Local energies for two bosons and an impurity on an open chain of three sites

The bonds ⟨ij⟩ are 1–2, 2–3. Two bosons hop with amplitude −t and an impurity with −t′. Two bosons on one site have energy U, and each boson on the impurity's site adds V. Enclose the lowest eigenvalue E₀ for
  (a) t = 1; t′ = 3; U = 6; V = 6
  (b) t = 1; t′ = 2; U = 12; V = 2
  (c) t = 1; t′ = 1; U = 2; V = −2

Bounds are rounded outwards (lower ones down, upper ones up). Percentages come from the rounded numbers as printed.

(a) Let ψ depend on the particles' sites, in the order named. No off-diagonal element is positive, so by Perron–Frobenius some ground state is nonnegative and has every symmetry. Up to the site permutation (1 3), and exchanging the bosons, the amplitudes (with their weights) are ψ₁ on [1,1,1] (2), ψ₂ on [1,1,2] (2), ψ₃ on [1,1,3] (2), ψ₄ on [1,2,1] (4), ψ₅ on [1,2,2] (4), ψ₆ on [1,2,3] (4), ψ₇ on [1,3,1] (4), ψ₈ on [1,3,2] (2), ψ₉ on [2,2,1] (2), ψ₁₀ on [2,2,2] (1). The weight w counts the configurations that share an amplitude. H is symmetric for the squared norm Σ wψ², and ⟨H⟩ = Σ wψ(Hψ)/Σ wψ². On the amplitudes, H acts as
  (Hψ)₁ = 18ψ₁ − 3ψ₂ − 2ψ₄
  (Hψ)₂ = −3ψ₁ + 6ψ₂ − 3ψ₃ − 2ψ₅
  (Hψ)₃ = −3ψ₂ + 6ψ₃ − 2ψ₆
  (Hψ)₄ = −ψ₁ + 6ψ₄ − 3ψ₅ − ψ₇ − ψ₉
  (Hψ)₅ = −ψ₂ − 3ψ₄ + 6ψ₅ − 3ψ₆ − ψ₈ − ψ₁₀
  (Hψ)₆ = −ψ₃ − 3ψ₅ − ψ₇ − ψ₉
  (Hψ)₇ = −ψ₄ − ψ₆ + 6ψ₇ − 3ψ₈
  (Hψ)₈ = −2ψ₅ − 6ψ₇
  (Hψ)₉ = −2ψ₄ − 2ψ₆ + 6ψ₉ − 3ψ₁₀
  (Hψ)₁₀ = −4ψ₅ − 6ψ₉ + 18ψ₁₀
The row sums are 13, −2, 1, 0, −3, −6, 1, −8, −1, 8, so E₀ ≥ −8 (Gershgorin).

For any positive ψ, the lowest level is a weighted average of the entry-by-entry ratios Hψ/ψ, as the overlap of ψ with that nonnegative ground state shows. So the least ratio is a lower bound (Barta), while ⟨H⟩ is an upper bound. ψ = (1, 2, 2, 2, 3, 4, 3, 6, 2, 2) gives Hψ = (8, −3, −2, −3, −10, −16, −6, −24, −6, 12), with ratios of about 8, −1.5, −1, −1.5, −3.33, −4, −2, −4, −3, 6. The least gives E₀ ≥ −4, and ⟨H⟩ = (16 − 12 − 8 − 24 − 120 − 256 − 72 − 288 − 24 + 24)/(2 + 8 + 8 + 16 + 36 + 64 + 36 + 72 + 8 + 4) = −382/127 ≤ −3.0078.

ψ = (1, 4, 4, 4, 8, 12, 8, 19, 5, 3) gives Hψ = (−2, −7, −12, −14, −26, −41, −25, −64, −11, −8), with ratios of about −2, −1.75, −3, −3.5, −3.25, −3.42, −3.125, −3.37, −2.2, −2.67. The least gives E₀ ≥ −7/2 = −3.5, and ⟨H⟩ = (−4 − 56 − 96 − 224 − 832 − 1968 − 800 − 2432 − 110 − 24)/(2 + 32 + 32 + 64 + 256 + 576 + 256 + 722 + 50 + 9) = −6546/1999 ≤ −3.2746.

Hence −3.5 ≤ E₀ ≤ −3.2746, a gap of 6.9% of the trial energy's depth below the best unsymmetrized configuration (at 0). Numerically (uncertified) E₀ ≈ −3.2855, so the lower bound has 95% of the slack.

(b) Now
  (Hψ)₁ = 16ψ₁ − 2ψ₂ − 2ψ₄
  (Hψ)₂ = −2ψ₁ + 12ψ₂ − 2ψ₃ − 2ψ₅
  (Hψ)₃ = −2ψ₂ + 12ψ₃ − 2ψ₆
  (Hψ)₄ = −ψ₁ + 2ψ₄ − 2ψ₅ − ψ₇ − ψ₉
  (Hψ)₅ = −ψ₂ − 2ψ₄ + 2ψ₅ − 2ψ₆ − ψ₈ − ψ₁₀
  (Hψ)₆ = −ψ₃ − 2ψ₅ − ψ₇ − ψ₉
  (Hψ)₇ = −ψ₄ − ψ₆ + 2ψ₇ − 2ψ₈
  (Hψ)₈ = −2ψ₅ − 4ψ₇
  (Hψ)₉ = −2ψ₄ − 2ψ₆ + 12ψ₉ − 2ψ₁₀
  (Hψ)₁₀ = −4ψ₅ − 4ψ₉ + 16ψ₁₀
The row sums are 12, 6, 8, −3, −5, −5, −2, −6, 6, 8, so E₀ ≥ −6.

ψ = (1, 1, 1, 2, 3, 3, 3, 5, 1, 1) gives Hψ = (10, 2, 4, −7, −11, −11, −9, −18, 0, 0), with ratios of about 10, 2, 4, −3.5, −3.67, −3.67, −3, −3.6, 0, 0. The least gives E₀ ≥ −11/3 ≥ −3.6667, and ⟨H⟩ = (20 + 4 + 8 − 56 − 132 − 132 − 108 − 180)/(2 + 2 + 2 + 16 + 36 + 36 + 36 + 50 + 2 + 1) = −192/61 ≤ −3.1475.

ψ = (1, 2, 2, 7, 11, 11, 10, 18, 3, 3) gives Hψ = (−2, −4, −2, −22, −37, −37, −34, −62, −6, −8), with ratios of about −2, −2, −1, −3.14, −3.36, −3.36, −3.4, −3.44, −2, −2.67. The least gives E₀ ≥ −31/9 ≥ −3.4445, and ⟨H⟩ = (−4 − 16 − 8 − 616 − 1628 − 1628 − 1360 − 2232 − 36 − 24)/(2 + 8 + 8 + 196 + 484 + 484 + 400 + 648 + 18 + 9) = −7552/2257 ≤ −3.3460.

Hence −3.4445 ≤ E₀ ≤ −3.3460, a gap of 2.9% of the trial energy's depth below the best unsymmetrized configuration (at 0). Numerically E₀ ≈ −3.3520, so the lower bound has 94% of the slack.

(c) Now
  (Hψ)₁ = −2ψ₁ − ψ₂ − 2ψ₄
  (Hψ)₂ = −ψ₁ + 2ψ₂ − ψ₃ − 2ψ₅
  (Hψ)₃ = −ψ₂ + 2ψ₃ − 2ψ₆
  (Hψ)₄ = −ψ₁ − 2ψ₄ − ψ₅ − ψ₇ − ψ₉
  (Hψ)₅ = −ψ₂ − ψ₄ − 2ψ₅ − ψ₆ − ψ₈ − ψ₁₀
  (Hψ)₆ = −ψ₃ − ψ₅ − ψ₇ − ψ₉
  (Hψ)₇ = −ψ₄ − ψ₆ − 2ψ₇ − ψ₈
  (Hψ)₈ = −2ψ₅ − 2ψ₇
  (Hψ)₉ = −2ψ₄ − 2ψ₆ + 2ψ₉ − ψ₁₀
  (Hψ)₁₀ = −4ψ₅ − 2ψ₉ − 2ψ₁₀
The row sums are −5, −2, −1, −6, −7, −4, −5, −4, −3, −8, so E₀ ≥ −8.

ψ = (2, 1, 1, 2, 2, 1, 1, 1, 2, 3) gives Hψ = (−9, −5, −1, −11, −12, −6, −6, −6, −5, −18), with ratios −4.5, −5, −1, −5.5, −6, −6, −6, −6, −2.5, −6. The least gives E₀ ≥ −6, and ⟨H⟩ = (−36 − 10 − 2 − 88 − 96 − 24 − 24 − 12 − 20 − 54)/(8 + 2 + 2 + 16 + 16 + 4 + 4 + 2 + 8 + 9) = −366/71 ≤ −5.1549.

ψ = (7, 5, 2, 9, 12, 5, 6, 7, 6, 17) gives Hψ = (−37, −23, −11, −49, −67, −26, −33, −36, −33, −94), with ratios of about −5.29, −4.6, −5.5, −5.44, −5.58, −5.2, −5.5, −5.14, −5.5, −5.53. The least gives E₀ ≥ −67/12 ≥ −5.5834, and ⟨H⟩ = (−518 − 230 − 44 − 1764 − 3216 − 520 − 792 − 504 − 396 − 1598)/(98 + 50 + 8 + 324 + 576 + 100 + 144 + 98 + 72 + 289) = −9582/1759 ≤ −5.4474.

Hence −5.5834 ≤ E₀ ≤ −5.4474, a gap of 3.9% of the trial energy's depth below the best unsymmetrized configuration (at −2). Numerically E₀ ≈ −5.4540, so the lower bound has 95% of the slack.